Spectral gap of a quantum graph with twelve vertices and 13 wires

The wires are AB, AC, AI, BE, DJ, EF, EH of length 1; BD, DG, FG, FH, GK, HL of length 3. The Hamiltonian is −d²/dx², with ψ continuous and outgoing slopes that add up to zero at each vertex, so λ₁ = 0. Bound the gap λ₂. How far does it fall when a wire is cut at its midpoint?

Bounds are rounded outwards (lower ones down, upper ones up). Percentages and ratios come from the printed bounds.

Cutting AB, AC, AI, DJ, GK or HL disconnects the graph, so rearrangement compares it only with an interval of the same length 25 (Nicaise): λ₂ ≥ π²/625 ≥ 0.0157.

From above, take ψ linear on each wire, with A = −3, B = −2, C = −3, D = 4, E = −3, F = −2, G = 6, H = −5, I = −3, J = 4, K = 10, L = −8.

wire | ℓ | ∫ψ′² | ∫ψ | ∫ψ²
AB | 1 | 1 | −5/2 | 19/3
AC | 1 | 0 | −3 | 9
AI | 1 | 0 | −3 | 9
BD | 3 | 12 | 3 | 12
BE | 1 | 1 | −5/2 | 19/3
DG | 3 | 4/3 | 15 | 76
DJ | 1 | 0 | 4 | 16
EF | 1 | 1 | −5/2 | 19/3
EH | 1 | 4 | −4 | 49/3
FG | 3 | 64/3 | 6 | 28
FH | 3 | 3 | −21/2 | 39
GK | 3 | 16/3 | 24 | 196
HL | 3 | 3 | −39/2 | 129
all | 25 | 53 | 9/2 | 1648/3

With its mean removed, λ₂ ≤ 53/(1648/3 − (9/2)²/25) = 15900/164557 ≤ 0.09663.

On all such functions, ∫ψ′² − 0.096∫ψ² has the diagonal (2.904, 2.173, 0.968, 1.443, 2.904, 1.443, 0.712, 1.443, 0.968, 0.968, 0.2373, 0.2373) and the off-diagonals −1.016 for ℓ = 1 and −0.3813 for ℓ = 3. Of its pivots 2.90, 1.82, 0.543, 1.35, 2.22, 0.978, 0.429, −0.105, 1.85, 0.451, 0.096, 9.5×10⁻⁵, one is negative, so these functions' gap exceeds 0.096. The rest of a general ψ vanishes at the vertices, adds its energy without a cross term, and costs at least π²/9. By Cauchy–Schwarz, 1/λ₂ ≤ 1/0.096 + 9/π², so λ₂ ≥ 0.08827. Dividing the wires into equal elements, the same two arguments give:

length | nodes | lower | upper | width/upper | time
1 | 24 | 0.09035 | 0.09119 | 0.92% | 2 ms
1/2 | 49 | 0.09046 | 0.09068 | 0.24% | 3 ms
1/4 | 99 | 0.090491 | 0.090544 | 0.059% | 7 ms
1/8 | 199 | 0.090498 | 0.090512 | 0.015% | 30 ms

On a wire of length ℓ, a solution of energy k² is fixed by its end values, which allows an exact count. The number of levels below k² is Σ⌊kℓ/π⌋ plus the number of negative Gaussian pivots of the vertex matrix with diagonal Σ cot kℓ and off-diagonals −1/sin kℓ.

Here every kℓ is below π, so only the pivots count.

k | pivots, A to L | count
0.30083 | 9.67, 6.06, 1.82, 4.50, 7.41, 3.27, 1.42, −0.323, 6.47, 1.56, 0.338, 5.8×10⁻⁵ | 1
0.30084 | 9.67, 6.06, 1.82, 4.50, 7.41, 3.27, 1.42, −0.324, 6.46, 1.56, 0.338, −0.00012 | 2

The count alone gives 0.0904986 ≤ λ₂ ≤ 0.0905048, and its lower bound is 5.8 times the first one.

A cut only removes a constraint, so it cannot raise λ₂. The same count is repeated for each wire that lies on a loop.

cut | trial ψ at its vertices | new λ₂ ≥ | new λ₂ ≤ | change of midpoint
FG | −2, 6 | 0.032070 | 0.032071 | −65%
BD | −2, 4 | 0.038742 | 0.038743 | −57%
FH | −2, −5 | 0.080919 | 0.080920 | −11%
DG | 4, 6 | 0.047500 | 0.047501 | −48%
EH | −3, −5 | 0.057471 | 0.057472 | −36%
BE | −2, −3 | 0.027845 | 0.027846 | −69%
EF | −3, −2 | 0.077250 | 0.077252 | −15%

Among these, the largest fall is 69%, for BE.